Enclosing the natural occupation numbers of divinyl ketone

Divinyl ketone, C₅H₆O, is the planar all-trans zigzag CH₂–CH–C(O)–CH–CH₂, numbered 1 to 5 in that order, with O6 on C3. Its chain bonds lie in the yz plane at ±30° to +y, with the even atoms towards +z, and all its angles are 120°. Its bonds, and their symmetric copies, are C1–C2 = 1.34, C2–C3 = 1.50, C3–O6 = 1.22 and C–H = 1.09 Å. Ĥ is the Coulomb Hamiltonian of 6 π electrons (38 more are frozen) in 6 orbitals: π₁² π₂² π₃² of Hartree–Fock (RHF) in cc-pVDZ, and the 3 virtual π combinations closest to the STO-3G space. Its rounded integrals define a finite-basis problem, not the continuum one. Energies are in mEh, with totals counted from E(RHF) = −267.671 Eh. The Fock levels are π₁ −544 (45% on O6), π₂ −385 (26% each on C2 and C4), π₃ −379 (24% on O6), π₄ 161 (28% on C3), π₅ 276 (26% each on C1 and C5) and π₆ 402 (35% on C3). Percentages are uncertified weights of orbitals on atoms and, below, of vectors in excitations i → a of the RHF determinant (only the largest are listed).

ψ is the lowest of 95 ¹A₁ states (in C₂v), and n₁ ≥ … ≥ n₆ are the eigenvalues of its spin-summed one-electron density matrix. Given sharp floors L under its energy and β under the next level, bound them from the energies E and occupations of trial states φ: configuration interaction truncated by excitation rank. Bounds are rounded outwards. Widths are taken from the printed bounds; other table entries, intermediate steps and diagnostics use unrounded values.

As an exception, sums of occupations come from their rounded bounds. The margin (±) from Weyl's inequality is rounded up.

The second ¹A₁ level (57% π₃ → π₄), rounded down, is β = 278. A verified Cholesky factorization of Ĥ − β plus a rank-one term proves that only ψ lies below it (this step needs the whole matrix, and is not timed below). A converged Temple bound gives L ≈ −76.798. By Eckart, the angle between φ and ψ has sin²θ ≤ (E − L)/(β − L). Half of any orbital's occupation is a probability, sin²α, and no measurement separates two states by more than their angle, so α moves by at most θ. By min–max this holds for each n_k.

CISD lies 4.7665 above L, so θ ≤ arcsin √(4.7665/354.798) ≈ 0.1162. Its n₄ = 0.0755 has α = 0.1955, so ψ's lies between 2 sin²(0.1955 − θ) and 2 sin²(0.1955 + θ), in [0.012, 0.189]. Its n₃ = 1.9347 has α = 1.3891, so ψ's lies between 2 sin²(1.3891 − θ) and 2 sin²(1.3891 + θ), in [1.827, 1.992]. Weyl's inequality with the trace distance gives only n₄ = 0.0755 ± 0.232, which does not even prove it positive. The last column divides by the uncertified true n₄ = 0.0894.
φ | dimension | ms to find φ | E − L | θ ≤ | true θ (uncertified) | n₃ of φ | of ψ | n₄ of φ | of ψ | width/n₄
RHF | 1 | <0.1 | 76.8 | 0.484 | 0.32 | 2 | [1.567, 2] | 0 | [0, 0.433] | 4.8
CISD | 31 | 0.2 | 4.77 | 0.117 | 0.062 | 1.9347 | [1.827, 1.992] | 0.0755 | [0.012, 0.189] | 2.0
CISDT | 64 | 0.4 | 4.27 | 0.110 | 0.057 | 1.9334 | [1.832, 1.990] | 0.0767 | [0.015, 0.183] | 1.9
CISDTQ | 89 | 0.4 | 0.0867 | 0.0157 | 0.0063 | 1.9221 | [1.909, 1.934] | 0.0891 | [0.076, 0.103] | 0.30
CISDTQ5 | 94 | 0.6 | 0.0621 | 0.0133 | 0.0051 | 1.9220 | [1.911, 1.932] | 0.0892 | [0.078, 0.101] | 0.26

With CISDTQ5's θ ≤ 0.0133:
occupation | φ's natural orbital | in φ | α | in ψ
n₁ | 96% π₁ | 1.9497 | 1.4116 | [1.941, 1.958]
n₂ | 100% π₂ | 1.9297 | 1.3822 | [1.919, 1.940]
n₃ | 95% π₃ | 1.9220 | 1.3721 | [1.911, 1.932]
n₄ | 99% π₄ | 0.0892 | 0.2128 | [0.078, 0.101]
n₅ | 100% π₅ | 0.0668 | 0.1838 | [0.057, 0.077]
n₆ | 99% π₆ | 0.0425 | 0.1463 | [0.035, 0.051]

The weak occupations, from n₄ on, add up to [0.170, 0.229], while 6 less the others gives [0.170, 0.229]. Between 0.02 and 1.98, a common rule for choosing active orbitals, lie n₁ to n₆, and provably no others. Lowering L by 0.1 would widen n₄ to [0.072, 0.108], by 1 to [0.049, 0.140] and by 10 to [0.004, 0.275].

Varying C3–O6, with new orbitals, CISDTQ5 gives:
C3–O6 | E − L | β − L | θ ≤ | n₃ of φ | of ψ | n₄ of φ | of ψ
1.10 Å | 0.0517 | 394 | 0.0115 | 1.9283 (π₃) | [1.919, 1.937] | 0.0797 (π₄) | [0.070, 0.089]
1.22 Å | 0.0621 | 355 | 0.0133 | 1.9220 (π₃) | [1.911, 1.932] | 0.0892 (π₄) | [0.078, 0.101]
1.30 Å | 0.0671 | 322 | 0.0145 | 1.9153 (π₃) | [1.903, 1.927] | 0.0973 (π₄) | [0.085, 0.111]
1.50 Å | 0.0602 | 236 | 0.0160 | 1.9134 (π₃) | [1.899, 1.926] | 0.1036 (π₄) | [0.089, 0.119]